Contact forces on a line: energy bounds for AAAABC with masses 1 : 1 : 3

Particles on a continuous line, at zero total momentum, have H = Σpᵢ²/2mᵢ − Σgᵢⱼ δ(xᵢ − xⱼ), with ħ = 1, masses m_A = 1, m_B = 1 and m_C = 3, and couplings g_AA = 3, g_AB = 2, g_AC = 4 and g_BC = 2. Like particles are bosons. Bound the bottom E of the spectrum of AAAABC, and test its stability.

Bounds given as decimals are rounded outwards (lower ones down, upper ones up), and decimal values of ε down. Percentages come from the printed numbers.

Pairs. If the kinetic energy is shared out as Σaᵢⱼpᵢⱼ², with pᵢⱼ conjugate to xᵢ − xⱼ, each attractive pair contributes at least −g²/4a. With μ the reduced mass, the naive a = 1/(10μ) drops the pairs' overall motion, and Hall and Post's a = (mᵢ + mⱼ)/(2μΣm) does not. Their optimized version also mixes spectators' momenta into each pᵢⱼ (particles are numbered alphabetically). Percentages are gaps to the best upper bound, relative to its size.
The attractive pairs AA, AB, AC and BC get a = (1/5, 1/5, 2/15, 2/15) and E ≥ 6 × (−45/4) + 4 × (−5) + 4 × (−30) − 15/2 = −215 (131%), or a = (1/4, 1/4, 1/3, 1/3) and E ≥ 6 × (−9) + 4 × (−4) + 4 × (−12) − 3 = −121 (30%). With p₁₂ = (p₁ − p₂)/2, p₁₅ = (p₁ − p₅)/2 + (15/128)(p₂ + p₃ + p₄) + (1/8)p₆, p₁₆ = (p₁ − p₆)/2 − (15/68)(p₂ + p₃ + p₄) − (7/34)p₅ and p₅₆ = (p₅ − p₆)/2 − (3/10)(p₁ + p₂ + p₃ + p₄), the shares can be a = (0.29656, 0.22753, 0.32757, 0.19779), rounded down, and E ≥ −117.01 (26%).

Orderings. Cut space into the orderings of the particles, and split each contact's g into shares y and y′ for the two orderings that meet there. In one ordering, give the particles numbers u that step up by y from left to right. Completing the squares |∂ᵢΨ + 2mᵢuᵢΨ|², with Σmu shifted to 0, absorbs those shares and leaves the energy ε = −2[Σmu² − (Σmu)²/Σm], so E ≥ min ε. One choice is y = g/2. Another is Barta's, 2mᵢuᵢ = −∂ᵢ ln ψ for ψ = exp(−Σκᵢⱼ|xᵢ − xⱼ|) with κ = μg, and then ε is ψ's local energy. Mirror images are counted together.
Here κ = 3/2 (AA), 1 (AB), 3 (AC) and 3/2 (BC).
ordering | ε for y = g/2 | 2mu from ψ | its ε
AAAABC | −88 | −17/2, −11/2, −5/2, 1/2, 5/2, 27/2 | −88
AAAACB | −105 | −17/2, −11/2, −5/2, 1/2, 21/2, 11/2 | −88
AAABAC | −1615/16 | −17/2, −11/2, −5/2, 1/2, 5/2, 27/2 | −88
AAABCA | −1119/16 | −17/2, −11/2, −5/2, 1/2, 15/2, 17/2 | −100
AAACAB | −1615/16 | −17/2, −11/2, −5/2, 9/2, 13/2, 11/2 | −94
AAACBA | −1255/16 | −17/2, −11/2, −5/2, 9/2, 7/2, 17/2 | −100
AABAAC | −1679/16 | −17/2, −11/2, −3/2, −1/2, 5/2, 27/2 | −86
AABACA | −1399/16 | −17/2, −11/2, −3/2, −1/2, 15/2, 17/2 | −98
AABCAA | −267/4 | −17/2, −11/2, −3/2, 3/2, 11/2, 17/2 | −104
AACAAB | −1607/16 | −17/2, −11/2, −3/2, 7/2, 13/2, 11/2 | −94
AACABA | −1399/16 | −17/2, −11/2, −3/2, 7/2, 7/2, 17/2 | −100
ABAAAC | −1831/16 | −17/2, −7/2, −7/2, −1/2, 5/2, 27/2 | −82
ABAACA | −1535/16 | −17/2, −7/2, −7/2, −1/2, 15/2, 17/2 | −94
ACAAAB | −1759/16 | −17/2, −15/2, 1/2, 7/2, 13/2, 11/2 | −88
BAAAAC | −2071/16 | −11/2, −13/2, −7/2, −1/2, 5/2, 27/2 | −76
Halving is limited by BAAAAC, where u = (0, 1, 5/2, 4, 11/2, 15/2) and E ≥ −2[889/4 − (71/2)²/8] = −2071/16 (39%). Barta's choice is limited by AABCAA, and gives E ≥ −104 (12%).

Best shares. Maximizing min ε, with y + y′ ≥ g at each contact, is a convex problem, whose solution is rounded here. The last column compares its multipliers with the orderings' probabilities in the best one-term trial state shown below, each rounded so that they add up to 1.
ordering | y | ε | probability
AAAABC | 1.5, 1.5, 1.5, 1.14, 1.017 | −93.04 | 0.031 / 0.033
AAAACB | 1.5, 1.5, 1.5, 1.66, 0.983 | −93.04 | 0.078 / 0.082
AAABAC | 1.5, 1.5, 1.438, 0.86, 1.416 | −93.04 | 0.032 / 0.033
AAABCA | 1.5, 1.5, 1.489, 1.005, 2.584 | −93.04 | 0.059 / 0.053
AAACAB | 1.5, 1.5, 1.966, 2.34, −0.147 | −93.05 | 0.108 / 0.109
AAACBA | 1.5, 1.5, 1.967, 0.995, 2.147 | −93.04 | 0.081 / 0.071
AABAAC | 1.5, 1.762, 0.562, 1.5, 1.415 | −93.04 | 0.033 / 0.035
AABACA | 1.5, 1.791, 0.511, 1.726, 2.585 | −93.01 | 0.062 / 0.056
AABCAA | 1.5, 1.823, 1, 2.274, 1.5 | −93.05 | 0.076 / 0.064
AACAAB | 1.5, 2.27, 2.034, 1.5, −0.13 | −93.01 | 0.113 / 0.116
AACABA | 1.5, 2.278, 2.033, 0.177, 2.13 | −93.04 | 0.085 / 0.075
ABAAAC | 2.104, 0.238, 1.5, 1.5, 1.415 | −93.05 | 0.036 / 0.041
ABAACA | 2.117, 0.209, 1.5, 1.722, 2.585 | −93.03 | 0.069 / 0.066
ACAAAB | 2.575, 1.73, 1.5, 1.5, −0.117 | −93.04 | 0.090 / 0.102
BAAAAC | −0.104, 1.5, 1.5, 1.5, 1.425 | −93.04 | 0.047 / 0.064
So E ≥ −93.05, and with six decimals in y, E ≥ −93.04 (0.16%, 0.2 s).

Upper bounds. The state exp(−Σ c × gap between neighbours) is continuous if each rate c depends only on the two groups that the gap separates, and an ordering then has weight Π1/c, as does its mirror image.
Barta's ψ has c = 17/2 (A|AAABC), 11/2 (B|AAAAC), 27/2 (C|AAAAB), 14 (AA|AABC), 12 (AB|AAAC), 16 (AC|AAAB), 16 (BC|AAAA), 33/2 (AAA|ABC) and 31/2 (AAB|AAC), and the weighted mean of its ε gives E ≤ −92.63. A sum of six such terms gives −92.89 (4.3 s).

Result. The same method bounds the fragments, whose energies are the break-up thresholds. For the whole cluster, −93.04 ≤ E ≤ −92.89. The thresholds obey E(AAAAC) ≥ −71.87, E(AAABC) ≥ −53.99, E(AAAC) + E(AB) ≥ −40.69 and E(AAAAB) ≥ −34.28, and the rest are no lower than the last, so AAAABC is stable by at least 21.